Lower bounds from smaller clusters, for an exciton on a neutral donor with hole mass 2 and electron mass 1 in a plane

Four point charges move in a continuous plane, with H = Σ pᵢ²/2mᵢ + Σᵢ<ⱼ qᵢqⱼ/rᵢⱼ and ħ = 1. Particles 1 to 4 have charges +1, +1, −1, −1 and masses ∞, 2, 1, 1. E is the bottom of the spectrum, with identical particles symmetric in space. Labels such as 13 name groups of particles. Bound E by splitting H.

Bounds are rounded outwards (lower ones down, upper ones up). Gaps, and percentages of them, come from the printed numbers.

If H is split into pieces, E is at least the sum of their ground energies. An attraction −g/r with kinetic energy νk²/2, where the momentum k is conjugate to the separation, has the ground energy −2g²/ν. An isolated pair has ν = 1/mᵢ + 1/mⱼ:
attracting pairs | g | ν | energy alone
13, 14 | 1 | 1 | −2
23, 24 | 1 | 1.5 | −4/3

Drop the repulsions (12, 34) and divide each particle's kinetic energy equally among its attractions. Rounded down, the pairs get ν₁₃ = ν₁₄ = 0.5; ν₂₃ = ν₂₄ = 0.75, so E ≥ −2[2 × 1/0.5 + 2 × 1/0.75] ≥ −13.334. Better, particle 2 gives 0.5 to 23 and 0.5 to 24; 3 gives 0.62 to 13 and 0.38 to 23; 4 gives 0.62 to 14 and 0.38 to 24. Then ν₁₃ = ν₁₄ = 0.62; ν₂₃ = ν₂₄ = 0.63, and E ≥ −2[2 × 1/0.62 + 2 × 1/0.63] ≥ −12.801.

Any combination Σcₙpₙ with cⱼ − cᵢ = 1 (and c₁ = 0) is conjugate to the separation of i and j. A semidefinite program picks
k₁₃ = 0.227p₂ + p₃ + 0.067p₄, ν₁₃ = 0.742
k₁₄ = 0.227p₂ + 0.067p₃ + p₄, ν₁₄ = 0.742
k₂₃ = −0.483p₂ + 0.517p₃ − 0.107p₄, ν₂₃ = 0.907
k₂₄ = −0.483p₂ − 0.107p₃ + 0.517p₄, ν₂₄ = 0.907
To three decimals, Σνk² is 0.5p₂² + 0.998p₃² + 0.998p₄² − 0.002p₃·p₄, and twice the kinetic energy is 0.5p₂² + p₃² + p₄². Unrounded, the latter minus the former is positive semidefinite. So E ≥ −2[2 × 1/0.742 + 2 × 1/0.907] ≥ −9.801.

A triple can also keep part of a repulsion. Each takes a positive part of the kinetic form, which fixes its three ν (rounded here, with their shares of the isolated values; the rest of each is spent in triples that lack that pair). Its energy is at least inf (hφ)/φ for its Hamiltonian h and any φ > 0 (Barta). Here log φ is a polynomial of 255 terms in compactified distances, and Bernstein expansions verify the infimum. With optimized shares:
134: potential −0.52/r₁₃ − 0.52/r₁₄ + 0.64/r₃₄, with ν₁₃ = 0.4010 (40%), ν₁₄ = 0.4010 (40%), ν₃₄ = 0.4807 (24%). Its pair 13 alone would have −1.349, and the triple is above −1.3700.
234: potential −0.32/r₂₃ − 0.32/r₂₄ + 0.36/r₃₄, with ν₂₃ = 0.3736 (25%), ν₂₄ = 0.3736 (25%), ν₃₄ = 0.0683 (3.4%). Its pair 23 alone would have −0.5482, and the triple is above −0.6241.
123 (and likewise 124): potential −0.48/r₁₃ − 0.68/r₂₃ + 0.5/r₁₂, with ν₁₃ = 0.5518 (55%), ν₂₃ = 0.9172 (61%), ν₁₂ = 0.0913 (18%). Its pair 23 alone would have −1.008, and the triple is above −1.3837, by a smaller φ of 71 terms.
So E ≥ −1.3700 − 0.6241 − 2 × 1.3837 ≥ −4.762.

From above, 200 correlated Gaussians give E ≤ −3.773, in ball arithmetic. Relative to that energy:
pieces | E ≥ | gap | seconds
pairs, equal shares | −13.334 | 253% | –
pairs, tuned shares | −12.801 | 239% | –
pairs, mixed momenta | −9.801 | 160% | 0.02
triples | −4.762 | 26% | 180
Thus −4.762 ≤ E ≤ −3.773, from the row for triples. Triples close 84% of the gap that pairs leave.

The rest is uncertified. The triples' own trial energies add up to −4.505, so up to about 26% of their gap comes from bounding them, and the rest from the splitting. With the repulsions dropped, the best triples would give about −9.21. In the Gaussian state the repulsion is 1.56 (12) and 1.56 (34), or 52% of the pairs' gap of 6.028. Each triple's mean in that state exceeds its bound. The last column is the loss, relative to |E|, of the best splitting without that triple and its copies.
triple | mean | excess, over all copies | loss without it
134 | −1.1070 | 0.2630 | 15%
234 | −0.3892 | 0.2349 | 8.7%
123 (×2) | −1.1387 | 0.4900 | 64%

The relaxations' optimal ⟨1/r⟩, beside the Gaussian state's:
pairs | coupling | pairs' optimum | triples' optimum | Gaussians
12 | +1 | dropped | 1.4 | 1.56
13, 14 | −1 | 5.39 | 3.2 | 3.10
23, 24 | −1 | 4.41 | 2.5 | 2.23
34 | +1 | dropped | 1.0 | 1.56